Which excitation classes a density-matrix bound needs: the metaphosphate ion (PO₃⁻), (10e, 9o)

The model geometry is planar D3h, with these bond lengths in Å: each P–O 1.50. H is the Coulomb Hamiltonian of 10 electrons in the 9 natural orbitals of a ¹A₁ CASSCF/cc-pVDZ solution, with 15 inner orbitals (8 a₁, 2 b₁, 5 b₂) kept full. This finite model is defined by its integrals in double precision, and its lower bounds say nothing about the continuum.

Orbitals (C2v labels; main atomic weights):
1 (a₂): nonbonding π; O2/O3 2p 97%
2 (a₁): σ(P–O); O2/O3 2p 47%, P 3s 39%
3 (b₂): σ(P–O2, P–O3); O2/O3 2p 76%, P 3p 16%
4 (a₁): σ(P–O1); O1 2p 63%, O2/O3 2p 15%
5 (b₁): mixed π; O1 2p 83%, P 3p 9%
6 (b₁): π*(P–O); P 3p 51%, O2/O3 2p 17%, non-valence 16%
7 (a₁): σ*(P–O); P 3s 48%, O2/O3 2p 20%
8 (a₁): σ*(P–O1); P 3p 41%, O2/O3 2p 13%, non-valence 30%
9 (b₂): σ*(P–O2, P–O3); P 3p 42%, O2/O3 2p 15%, non-valence 31%

The determinant Φ with occupations |222220000⟩ lies at −565.4062 hartree. E is H's lowest singlet eigenvalue, in millihartree (mEh) from there, and −E will be called the correlation energy. If operators are sorted by whether each index is filled or empty in Φ, which classes tighten the lower bound?

Energy bounds are rounded outwards (lower ones down, upper ones up). The gaps and percentages that follow come from the printed numbers.

⟨H⟩ is linear in the one- and two-electron density matrices (the moments), so its minimum under conditions that every state obeys is a lower bound, here certified in interval arithmetic. The minimizing moments are called the optimum. With annihilators a, occupations n = a†a and their total N, ⟨B†B⟩ ≥ 0 for any linear combination B of monomials aa (D), a†a† (Q) or a†a (G). For aaa (T1) or a†aa (T2), the three-electron terms cancel in ⟨B†B + BB†⟩ ≥ 0. The moments are spin-invariant, and obey the sum rules ⟨X(N − 10)⟩ = ⟨XS_z⟩ = 0 for X = 1 or a†a.

Full CI (1,380 ¹A₁ functions) gives a state Ψ with the leading weights |222220000⟩ 0.951, |222202000⟩ 0.0096, |222111100⟩ 0.0092, |222020200⟩ 0.0034, |211220101⟩ 0.0030, |121221100⟩ 0.0026 and occupations 1.993, 1.989, 1.979, 1.973, 1.966, 0.040, 0.036, 0.014, 0.011. Ψ proves E ≤ −98.859 and is numerically exact, so a lower bound's gap to that is its own slack. DQG gives E ≥ −108.03 in 0.3 s, a gap of 9.171 mEh, or 9.3% of the correlation energy.

Write o for an annihilator on the filled orbitals 1, 2, 3, 4 and 5, and v for one on the empty 6, 7, 8 and 9. The column Φ has ⟨B†B⟩, or ⟨B†B + BB†⟩, in Φ for a monomial B on distinct spin orbitals. Moments are uncertified. Barring one class of monomials from the B of DQG gives:
class | monomials | Φ | E ≥ without it | factor on the gap
oo (D) | C(10,2) = 45 | 1 | −110.33 | ×1.25
ov (D) | 10×8 = 80 | 0 | −108.68 | ×1.07
vv (D) | C(8,2) = 28 | 0 | −110.34 | ×1.25
o†o† (Q) | C(10,2) = 45 | 0 | −111.40 | ×1.37
o†v† (Q) | 10×8 = 80 | 0 | −110.56 | ×1.28
v†v† (Q) | C(8,2) = 28 | 1 | −110.71 | ×1.29
o†o (G) | 10×10 = 100 | 0 | −187.3 | ×9.64
o†v (G) | 10×8 = 80 | 0 | −321 | ×24.2
v†o (G) | 8×10 = 80 | 1 | −312 | ×23.2
v†v (G) | 8×8 = 64 | 0 | −220.5 | ×13.3

Without vv, the optimum violates D, for example on orbitals 5 [mixed π], 6 [π*(P–O)] and 7 [σ*(P–O)]. Take B₁ = a₅↓a₅↑, B₂ = a₆↓a₆↑ and B₃ = a₇↓a₇↑.
rounded mean of | Ψ | optimum
B₁†B₁ = n₅↑n₅↓ | 0.9768 | 0.9759
B₂†B₂ = n₆↑n₆↓ | 0.0112 | 0.0138
B₃†B₃ = n₇↑n₇↓ | 0.0070 | 0.0134
B₁†B₂ = a†₅↑a†₅↓a₆↓a₆↑ | −0.0981 | −0.1124
B₁†B₃ = a†₅↑a†₅↓a₇↓a₇↑ | −0.0126 | −0.0274
B₂†B₃ = a†₆↑a†₆↓a₇↓a₇↑ | 0.0022 | −0.0053
For B = B₁ + 6B₂ + 3B₃, the last column gives ⟨B†B⟩ = 0.9759 + 36×0.0138 + 9×0.0134 − 12×0.1124 − 6×0.0274 − 36×0.0053 = −0.1107, against 0.2694 in Ψ.

Without o†o†, the optimum violates Q, for example on orbitals 5 [mixed π] and 6 [π*(P–O)]. Take B₁ = a†₆↑a†₆↓ and B₂ = a†₅↑a†₅↓.
rounded mean of | Ψ | optimum
B₁†B₁ = (1−n₆↑)(1−n₆↓) = 1 − n₆↑ − n₆↓ + n₆↑n₆↓ | 0.971 | 0.971
B₂†B₂ = (1−n₅↑)(1−n₅↓) = 1 − n₅↑ − n₅↓ + n₅↑n₅↓ | 0.010 | 0.006
B₁†B₂ = a₆↓a₆↑a†₅↑a†₅↓ = a†₅↑a†₅↓a₆↓a₆↑ | −0.098 | −0.113
In the last column the cross term's size exceeds the Cauchy–Schwarz limit √(0.971×0.006) = 0.076. For B = B₁ + 6B₂, ⟨B†B⟩ = 0.971 + 36×0.006 − 12×0.113 = −0.169, against 0.155 in Ψ.

Without o†v, the optimum violates G, for example on orbitals 4 [σ(P–O1)], 5 [mixed π], 6 [π*(P–O)] and 7 [σ*(P–O)]. Take B₁ = a†₆↓a₅↓, B₂ = a†₅↑a₆↑ and B₃ = a†₄↑a₇↑.
rounded mean of | Ψ | optimum
B₁†B₁ = n₅↓(1−n₆↓) = n₅↓ − n₅↓n₆↓ | 0.979 | 0.925
B₂†B₂ = (1−n₅↑)n₆↑ = n₆↑ − n₅↑n₆↑ | 0.016 | 0.062
B₃†B₃ = (1−n₄↑)n₇↑ = n₇↑ − n₄↑n₇↑ | 0.009 | 0.052
B₁†B₂ = a†₅↓a₆↓a†₅↑a₆↑ = a†₅↑a†₅↓a₆↓a₆↑ | −0.098 | −0.227
B₁†B₃ = a†₅↓a₆↓a†₄↑a₇↑ = −a†₄↑a†₅↓a₇↑a₆↓ | 0.053 | 0.191
B₂†B₃ = a†₆↑a₅↑a†₄↑a₇↑ = −a†₄↑a†₆↑a₇↑a₅↑ | −0.009 | 0.000
For B = B₁ + 2B₂ − 2B₃, the last column gives ⟨B†B⟩ = 0.925 + 4×0.062 + 4×0.052 − 4×0.227 − 4×0.191 − 8×0.000 = −0.291, against 0.547 in Ψ.

Now add one three-index class to DQG. An eigenvalue is the least value of a condition's mean square over B with coefficients of norm 1, here at the DQG optimum (– if above −10⁻⁵).
class | monomials | Φ | eigenvalue | E ≥ | gap closed
ooo (T1) | C(10,3) = 120 | 1 | – | −108.03 | 0%
oov (T1) | C(10,2)×8 = 360 | 0 | −0.0029 | −106.10 | 21%
ovv (T1) | 10×C(8,2) = 280 | 0 | −0.0029 | −106.43 | 17%
vvv (T1) | C(8,3) = 56 | 1 | – | −108.03 | 0%
o†oo (T2) | 10×C(10,2) = 450 | 0 | −0.0019 | −107.93 | 1.1%
o†ov (T2) | 10×10×8 = 800 | 0 | −0.0031 | −106.18 | 20%
o†vv (T2) | 10×C(8,2) = 280 | 1 | – | −108.03 | 0%
v†oo (T2) | 8×C(10,2) = 360 | 1 | – | −108.03 | 0%
v†ov (T2) | 8×10×8 = 640 | 0 | −0.0027 | −106.26 | 19%
v†vv (T2) | 8×C(8,2) = 224 | 0 | −0.0018 | −107.80 | 2.5%

Within oov, the DQG optimum violates T1, for example on orbitals 1 [nonbonding π], 5 [mixed π] and 6 [π*(P–O)]. For B = a₆↑a₅↑a₁↑ (braces are anticommutators), {B†, B} = n₁↑n₅↑n₆↑ + (1−n₁↑)(1−n₅↑)(1−n₆↑) = 1 − n₁↑ − n₅↑ − n₆↑ + n₁↑n₅↑ + n₁↑n₆↑ + n₅↑n₆↑ has the mean 0.0006 in Ψ, but −0.0008 in that optimum. Alone, this inequality gives E ≥ −107.93, closing 1.1% of the gap.

Two classes in the same B also bring their cross terms. The best six of the 21 pairs within T1 or T2:
pair | their separate shares | E ≥ | gap closed
o†ov with v†vv | 20% and 2.5% | −103.84 | 46%
o†oo with v†ov | 1.1% and 19% | −104.10 | 43%
o†ov with v†oo | 20% and 0% | −104.27 | 41%
o†vv with v†ov | 0% and 19% | −104.31 | 41%
ooo with ovv | 0% and 17% | −104.48 | 39%
oov with ovv | 21% and 17% | −104.53 | 38%

Across o†ov and v†vv, the DQG optimum violates T2, for example on orbitals 1 [nonbonding π], 3 [σ(P–O2, P–O3)], 4 [σ(P–O1)], 5 [mixed π], 6 [π*(P–O)], 7 [σ*(P–O)] and 8 [σ*(P–O1)]. Take B₁ = a†₆↑a₈↑a₇↑, B₂ = a†₅↑a₈↑a₄↑ and B₃ = a†₁↑a₈↑a₃↑.
rounded mean of | Ψ | DQG
{B₁†, B₁} = (1−n₆↑)n₇↑n₈↑ + n₆↑(1−n₇↑)(1−n₈↑) = n₆↑ − n₆↑n₇↑ − n₆↑n₈↑ + n₇↑n₈↑ | 0.0167 | 0.0119
{B₂†, B₂} = n₄↑(1−n₅↑)n₈↑ + (1−n₄↑)n₅↑(1−n₈↑) | 0.0088 | 0.0084
{B₃†, B₃} = (1−n₁↑)n₃↑n₈↑ + n₁↑(1−n₃↑)(1−n₈↑) | 0.0078 | 0.0071
{B₁†, B₂} = [n₈↑ + (1−n₈↑)]a†₅↑a†₇↑a₆↑a₄↑ = a†₅↑a†₇↑a₆↑a₄↑ | 0.0094 | 0.0101
{B₁†, B₃} = [n₈↑ + (1−n₈↑)]a†₁↑a†₇↑a₆↑a₃↑ = a†₁↑a†₇↑a₆↑a₃↑ | 0.0030 | 0.0046
{B₂†, B₃} = [n₈↑ + (1−n₈↑)]a†₁↑a†₄↑a₅↑a₃↑ = a†₁↑a†₄↑a₅↑a₃↑ | −0.0001 | 0.0004
For B = 2B₁ − 2B₂ − B₃, the last column gives ⟨B†B + BB†⟩ = 4×0.0119 + 4×0.0084 + 0.0071 − 8×0.0101 − 4×0.0046 + 4×0.0004 = −0.0093, against 0.0222 in Ψ. Alone, this 3×3 block gives E ≥ −107.97, closing 0.7% of the gap.

Across o†oo and v†ov, the DQG optimum violates T2, for example on orbitals 1 [nonbonding π], 5 [mixed π] and 6 [π*(P–O)]. Take B₁ = a†₁↓a₅↑a₁↑ and B₂ = a†₆↓a₆↑a₅↑.
rounded mean of | Ψ | DQG
{B₁†, B₁} = n₁↑(1−n₁↓)n₅↑ + (1−n₁↑)n₁↓(1−n₅↑) = n₁↓ − n₁↑n₁↓ + n₁↑n₅↑ − n₁↓n₅↑ | 0.0024 | 0.0034
{B₂†, B₂} = n₅↑n₆↑(1−n₆↓) + (1−n₅↑)(1−n₆↑)n₆↓ | 0.0032 | 0.0013
{B₁†, B₂} = −[n₅↑ + (1−n₅↑)]a†₁↑a†₆↓a₆↑a₁↓ = −a†₁↑a†₆↓a₆↑a₁↓ | 0.0023 | 0.0029
In the last column the cross term's size exceeds the Cauchy–Schwarz limit √(0.0034×0.0013) = 0.0021. For B = B₁ − B₂, ⟨B†B + BB†⟩ = 0.0034 + 0.0013 − 2×0.0029 = −0.0011, against 0.0010 in Ψ. Alone, this 2×2 block gives E ≥ −107.93, closing 1.1% of the gap.

From the best pair, classes are added according to the eigenvalue that they expose at the last optimum.
added | eigenvalue | spin-adapted operators | E ≥ | gap over −E | DQG gap closed | seconds
o†ov, v†vv | −0.0046 | 388 | −103.84 | 5.0% | 46% | 0.6
v†oo | −0.0022 | 528 | −101.53 | 2.7% | 71% | 0.9
v†ov | −0.00079 | 768 | −100.738 | 1.9% | 80% | 1.9
o†oo | −0.00042 | 943 | −99.742 | 0.89% | 90% | 2.7
o†vv | −0.00012 | 1053 | −99.211 | 0.36% | 96% | 3.8
ooo, oov, ovv, vvv | not calculated | 1377 | −99.211 | 0.36% | 96% | 4.5

With 28% of the operators, o†ov and v†vv bring 48% of what all of T1 and T2 bring.